Ground state of 6 logarithmic charges on the half-line x > −6 beside 2 fixed charges

6 classical unit charges move on the half-line x > −6, with the pair energy −ln|x − x′|. Each also has the energy U(x) = x − ln|x + 6| − 2 ln|x|, from a uniform field, a charge 1 fixed at −6 and a charge 2 fixed at 0. Find the lowest energy E₀, and how many charges lie on each side of 0.

Bounds, including the cost of any other n, are rounded outwards (lower ones down, upper ones up). Gaps come from the printed bounds.

With the order fixed, and the number n of charges left of 0, every term is convex, so the energy lies above its tangent plane and a stationary point is that sector's minimum. Following Stieltjes, let y = Π(x − x_i). The force on x_i from the other mobile charges is y″/(2y′), and must equal U′ = 1 − 1/(x + 6) − 2/x. So (x² + 6x)y″ + (−2x² − 6x + 24)y′ vanishes at all 6 zeros of y, and is a multiple of y. The leading power fixes the factor as −12x + λ, with λ still free.

Moving −12xy to the left leaves a tridiagonal eigenvalue problem for λ:
1 ↦ 12x
x ↦ 10x² − 6x + 24
x² ↦ 8x³ − 10x² + 60x
x³ ↦ 6x⁴ − 12x³ + 108x²
x⁴ ↦ 4x⁵ − 12x⁴ + 168x³
x⁵ ↦ 2x⁶ − 10x⁵ + 240x⁴
x⁶ ↦ −6x⁶ + 324x⁵
The leading minors of λ minus this matrix, by the three-term recursion, are
λ
λ² + 6λ − 288
λ³ + 16λ² − 828λ − 2880
λ⁴ + 28λ³ − 1500λ² − 18000λ + 214272
λ⁵ + 40λ⁴ − 2172λ³ − 52128λ² + 832896λ + 5474304
λ⁶ + 50λ⁵ − 2732λ⁴ − 100728λ³ + 1751616λ² + 31083264λ − 150958080
λ⁷ + 56λ⁶ − 3080λ⁵ − 143040λ⁴ + 2554704λ³ + 75371904λ² − 504175104λ − 4453097472

The last has 7 real roots. Each gives a y with a different n, as isolating its zeros in interval arithmetic shows, so every sector is covered. Σx and E use the unrounded zeros.
λ | Σx | zeros | n | E, at least
−64.675 | 29.338 | 0.728, 1.724, 3.127, 5.016, 7.557, 11.186 | 0 | −19.8971
−43.114 | 18.557 | −5.474, 0.961, 2.257, 4.077, 6.57, 10.166 | 1 | −33.5091
−23.374 | 8.687 | −5.651, −4.736, 1.338, 3.084, 5.539, 9.112 | 2 | −43.0680
−5.44 | −0.28 | −5.73, −5.067, −3.905, 1.984, 4.431, 8.007 | 3 | −49.1055
10.957 | −8.479 | −5.776, −5.238, −4.355, −3.042, 3.138, 6.795 | 4 | −51.993672
26.669 | −16.334 | −5.807, −5.35, −4.617, −3.591, −2.238, 5.269 | 5 | −51.9311
42.978 | −24.489 | −5.832, −5.434, −4.807, −3.949, −2.867, −1.599 | 6 | −48.8256
Each sector attains its E, so −51.993672 ≤ E₀ ≤ −51.993671, with n = 4. Any other n costs at least 0.062 more. For n = 4, y ≈ x⁶ + 8.479x⁵ − 36.58x⁴ − 479.1x³ − 606.7x² + 3903x + 8549.

Cluster bounds, for comparison. Averaging over all subsets of m charges, E is 30/(m(m − 1)) times the mean energy of a subset in the weaker field tU, with t = (m − 1)/5. The same equation gives a subset's minimum. The last column is the gap per pair, relative to the unit coupling.
m | t | best positions | minimum | factor | lower bound | gap
2 | 1/5 | −5.461, 4.776 | −4.11936 | 15 | −61.791 | 65%
3 | 2/5 | −5.66, −3.808, 5.066 | −11.53128 | 5 | −57.657 | 38%
4 | 3/5 | −5.738, −4.766, −2.986, 5.179 | −22.02388 | 5/2 | −55.060 | 20%
5 | 4/5 | −5.781, −5.15, −4.082, −2.527, 5.236 | −35.50525 | 3/2 | −53.258 | 8.4%